Squares of differential operators for a position-dependent mass

(a) On the line, with p = −i d/dx, let H = (1/2)px²p + p² + x⁴ + 2x². Enclose E₀, the infimum of ⟨H⟩.
(b) As in (a), with H = (1/2)px²p + p² + x⁴ + 6x².

Bounds are rounded outwards (lower ones down, upper ones up). Gaps and percentages come from the rounded numbers as printed.

(a) H is real, so take ψ real. Products are reduced by parts: ∫fψψ′ = −½∫f′ψ².

The squares
  ‖x²ψ − (1/6)ψ‖² = ⟨x⁴ − (1/3)x² + 1/36⟩
  (1/2)‖xψ′‖² = ⟨(1/2)px²p⟩
  ‖ψ′ + (3/2)xψ‖² = ⟨p² + (9/4)x² − 3/2⟩
  (1/12)‖xψ‖² = ⟨(1/12)x²⟩
add up to ⟨H − 53/36⟩, so E₀ ≥ 53/36 > 1.472.

Mixing xψ′ into the squares does better:
  ‖x²ψ + (2/3)xψ′‖² = ⟨(4/9)px²p + x⁴ − 2x²⟩
  (1/18)‖xψ′‖² = ⟨(1/18)px²p⟩
  ‖ψ′ + 2xψ‖² = ⟨p² + 4x² − 2⟩
These add up to ⟨H − 2⟩, so E₀ ≥ 2.

The state e^(−x²) has ⟨px²p⟩ = 3/4, ⟨p²⟩ = 1, ⟨x⁴⟩ = 3/16 and ⟨x²⟩ = 1/4, so E₀ ≤ 3/8 + 1 + 3/16 + 1/2 = 33/16 < 2.063.

So 2.000 ≤ E₀ ≤ 2.063, a gap of 3.5% of the height above the least value of H's Weyl symbol (1.81). Numerically (uncertified) E₀ ≈ 2.0560. On the same scale the lower bounds 1.472 and 2.000 miss it by 32% and 3.1%, and the upper by 0.39%.

(b) The squares
  ‖x²ψ − (1/4)ψ‖² = ⟨x⁴ − (1/2)x² + 1/16⟩
  (1/2)‖xψ′‖² = ⟨(1/2)px²p⟩
  ‖ψ′ + (5/2)xψ‖² = ⟨p² + (25/4)x² − 5/2⟩
  (1/4)‖xψ‖² = ⟨(1/4)x²⟩
add up to ⟨H − 39/16⟩, so E₀ ≥ 39/16 > 2.437.

Mixing xψ′ into the squares does better:
  ‖x²ψ + (5/8)xψ′ + (1/8)ψ‖² = ⟨(25/64)px²p + x⁴ − (13/8)x² − 1/16⟩
  (7/64)‖xψ′ + (3/7)ψ‖² = ⟨(7/64)px²p − 3/112⟩
  ‖ψ′ + (11/4)xψ‖² = ⟨p² + (121/16)x² − 11/4⟩
  (1/16)‖xψ‖² = ⟨(1/16)x²⟩
These add up to ⟨H − 159/56⟩, so E₀ ≥ 159/56 > 2.839.

The state e^(−3x²/2) has ⟨px²p⟩ = 3/4, ⟨p²⟩ = 3/2, ⟨x⁴⟩ = 1/12 and ⟨x²⟩ = 1/6, so E₀ ≤ 3/8 + 3/2 + 1/12 + 1 = 71/24 < 2.959.

So 2.839 ≤ E₀ ≤ 2.959, a gap of 4.5% of the height above the least value of H's Weyl symbol (2.68). Numerically (uncertified) E₀ ≈ 2.9320. On the same scale the lower bounds 2.437 and 2.839 miss it by 18% and 3.5%, and the upper by 1.0%.